Certified correlations of a spin-(1, ½, ½, ½) Heisenberg strip with four sites and three squares per cell

Each cell n ∈ ℤ has spins aₙ, bₙ, cₙ and dₙ of lengths 1, ½, ½ and ½ (ħ = 1), and

H = Σₙ [aₙ·bₙ + aₙ·dₙ + bₙ·aₙ₊₁ + dₙ·aₙ₊₁ + bₙ·cₙ + cₙ·dₙ].

Bound the mean of O = aₙ·bₙ, averaged over n, in every ground state, and then other correlations.

Bounds, including those on probabilities, are rounded outwards (lower ones down, upper ones up). Widths and probabilities come from the printed bounds.

The spectrum of O runs from −1 to 0.5. A matrix-product state of bond dimension χ = 48 has energy at most U = −3.3488 per cell. A ground state of H is a trial state for H + tΣₙO, so if that operator's energy is at least L(t), then t⟨O⟩ ≥ L(t) − U.

For t = 2, that operator is the sum of the translates of

K = 3 a₁·b₁ + a₁·d₁ + b₁·a₂ + d₁·a₂ + b₁·c₁ + c₁·d₁.

The sectors of K begin at −4.358 for total spin ½, −5.1803 for 3/2, −2.400 for 5/2 and 3.5 for 7/2. The lowest is a root of 4λ⁴ + 24λ³ + 5λ² − 59λ + 16. So ⟨O⟩ ≥ (−5.181 + 3.3488)/2 ≥ −0.917.

For t = −1, take

K = a₁·d₁ + b₁·a₂ + d₁·a₂ + b₁·c₁ + c₁·d₁.

The sectors of K begin at −2.422 for total spin ½, −2.9573 for 3/2, −1.137 for 5/2 and 2 for 7/2. The lowest is a root of 2λ³ + 4λ² − 6λ − 1. So ⟨O⟩ ≤ (−2.958 + 3.3488)/(−1) ≤ −0.390.

Averaged over translations, any state's density matrix on the consecutive sites a₁, b₁, c₁, d₁, a₂, b₂, c₂, d₂, a₃ (written a₁…a₃) has equal marginals on its first and last five spins. Minimizing the energy over all such matrices, at round values of t picked with hindsight from the optimization below, gives:

t | L(t) | ⟨O⟩
−1 | −2.886 | ≤ −0.462
−0.5 | −3.097 | ≤ −0.503
−0.2 | −3.2655 | ≤ −0.416
0.5 | −3.747 | ≥ −0.797
1 | −4.143 | ≥ −0.795
2 | −5.009 | ≥ −0.831

With t optimized for each side, and shown rounded, the interval closes as follows. A longer cluster gave a lower L(0) and is left out. Each row rests on separate certificates, which are not printed. Widths are fractions of the operator's spectral range.

best cluster tried of each length, by L(0) | L(0) | best t (lower, upper) | ⟨O⟩ | width | time
a₁…a₂ | −3.50001 | 1.93, −0.906 | −0.916 to −0.393 | 35% | 0.4 s
a₁…b₂ | −3.50001 | 1.98, −0.895 | −0.899 to −0.393 | 34% | 0.1 s
a₁…c₂ | −3.458 | 1.446, −0.77 | −0.870 to −0.433 | 29% | 0.1 s
c₁…b₃ | −3.454 | 1.38, −0.777 | −0.862 to −0.427 | 29% | 0.3 s
a₁…a₃ | −3.392 | 0.71, −0.532 | −0.789 to −0.504 | 19% | 0.8 s

Without any U, a₁…a₃ allows −1 to 0.5; with U = −2.49999 (χ = 1), −1 to 0.135; with U = −3.017 (χ = 2), −0.965 to −0.161; with U = −3.329 (χ = 4), −0.813 to −0.470.

The same method bounds other means. The last two columns, from the density matrix that gives L(0) and from the trial state, are uncertified.

operator | spectral range | proved on a₁…a₃ | width | at L(0) | trial state
aₙ·bₙ | 1.5 | −0.789 to −0.504 | 19% | −0.656 | −0.646
bₙ·cₙ | 1 | −0.493 to −0.263 | 23% | −0.383 | −0.383
aₙ·cₙ | 1.5 | 0.397 to 0.499 | 6.8% | 0.478 | 0.460
bₙ·dₙ | 1 | 0.236 to 0.25 | 1.4% | 0.250 | 0.250
dₙ·bₙ₊₁ | 1 | 0.117 to 0.235 | 12% | 0.197 | 0.180
cₙ·bₙ₊₁ | 1 | −0.322 to −0.101 | 22% | −0.225 | −0.182
aₙ·aₙ₊₁ | 3 | 0.762 to 0.970 | 6.9% | 0.897 | 0.833
cₙ·cₙ₊₁ | 1 | 0.093 to 0.249 | 16% | 0.214 | 0.189
aₙ·bₙ₊₁ | 1.5 | −0.542 to −0.178 | 24% | −0.367 | −0.322

These averages over n have consequences. The spins aₙ and bₙ are entangled for at least some n, as −0.504 < −0.5, the limit for separable states. The spins bₙ and cₙ are entangled for at least some n, as −0.263 < −0.25, and form a singlet with mean probability 51.3 to 74.3%.